Bottom of the lowest band, from local energies, in a simple cubic lattice with space group Pn3̄m

A particle in the infinite continuum has H = −∇² + V, where

V = C₁ + 6 C₂
C₁ = cos(x + y) − cos(x − y) + cyclic
C₂ = cos x cos y cos z

Lengths are in units of a/2π and energies of (2πħ/a)²/2m, for a cube of side a. Reciprocal vectors G = (h, j, l) have integer entries, and |G|² = h² + j² + l². Bound the least energy E₀, which is measured from V's mean. “+ cyclic” adds the two images, under x → y → z → x, of all the terms before it in its sum.

Bounds are rounded outwards (lower ones down, upper ones up). Percentages come from the printed numbers.

Term by term V ≥ −(1×6 + 6×1) = −12, and subdividing the cell proves V ≥ v = −6.01. To improve on E₀ ≥ −6.01, write H = (∇ + ∇S)†·(∇ + ∇S) + ε, with S real and periodic. Here ε = V + ∇²S − |∇S|² is the local energy of exp(−S). The first term is nonnegative and annihilates exp(−S), so min ε ≤ E₀ ≤ max ε (Barta).

Build S from C₁ and C₂. Each symmetrized wave C below has −∇²C = tC, so its coefficient in ∇Cᵢ·∇Cⱼ is that in CᵢCⱼ times (tᵢ + tⱼ − t)/2.

wave | t | size at most
C₁ | 2 | 6
C₂ | 3 | 1
C₃ = cos 2x + cos 2y + cos 2z | 4 | 3
C₄ = cos 2x sin y sin z + cyclic | 6 | 3
C₅ = cos(2x + 2y) + cos(2x − 2y) + cyclic | 8 | 6
C₆ = sin 2x sin 2y cos z + cyclic | 9 | 3
C₇ = cos 2x cos 2y cos 2z | 12 | 1

C₁² = 3 − 2 C₁ − 2 C₃ − 4 C₄ + (1/2) C₅, so |∇C₁|² = 6 − 2 C₁ + 4 C₄ − C₅
C₁C₂ = −(1/2) C₆, so ∇C₁·∇C₂ = C₆
C₂² = 1/8 + (1/8) C₃ + (1/16) C₅ + (1/8) C₇, so |∇C₂|² = 3/8 + (1/8) C₃ − (1/16) C₅ − (3/8) C₇

For S = s₁C₁ + s₂C₂, ε has mean −6 s₁² − 0.375 s₂², and its terms include C₁ times 1 − 2 s₁ + 2 s₁² and C₂ times 6 − 3 s₂.

The coefficients 0.5 and 2 would make ∇²S cancel V. Tuned for a term-by-term estimate, S = 0.1 C₁ + 0.8 C₂ gives
ε = −0.3 + 0.82 C₁ + 3.6 C₂ − 0.08 C₃ − 0.04 C₄ + 0.05 C₅ − 0.16 C₆ + 0.24 C₇.
The waves add up to at most 9.900 in size, so E₀ ≥ −10.20, which is no better than v.

Tuned for the true minimum, S = 0.27 C₁ + 0.98 C₂ gives
ε = −0.79755 + 0.6058 C₁ + 3.06 C₂ − 0.12005 C₃ − 0.2916 C₄ + 0.132925 C₅ − 0.5292 C₆ + 0.36015 C₇.
At (0, 0, π), ε ≈ −3.06, and subdivision proves −3.09 ≤ ε ≤ 3.1 everywhere.

Since min ε is concave in S, it can be maximized numerically, and then proved by subdivision. The listed waves join S in order of their terms' sizes in the last ε above. The shortfall is measured from the upper end of −2.5037 ≤ E₀ ≤ −2.5036, which Ritz's method and a Schur complement give in 823 fully symmetric functions (the ground state is positive, so it has that symmetry).

waves in S | rounded coefficients of C₁, C₂ | E₀ ≥ | relative shortfall | time
C₁ and C₂ | 0.27, 0.98 | −3.081 | 23% | 1.3 s
+ C₄, C₆ | 0.30, 1.2 | −2.782 | 11% | 0.5 s
+ C₃, C₅, C₇ | 0.36, 1.2 | −2.622 | 4.7% | 0.4 s
+ 7 more from the previous row's ε | 0.41, 1.4 | −2.550 | 1.9% | 0.7 s

Add one wave to C₁ and C₂ and optimize again. C₃ with a rounded coefficient of −0.050 gives E₀ ≥ −2.944 (removing 24% of the shortfall), C₅ with −0.015 gives −2.980 (17%), C₆ with −0.027 gives −2.818 (46%) and C₇ with −0.024 gives −3.037 (7.6%). C₄ removes little or nothing.

Second-order perturbation theory gives −1²×3/2 − 6²×(1/8)/3 ≈ −3.000, which is provably too low, by about 20% of |E₀|.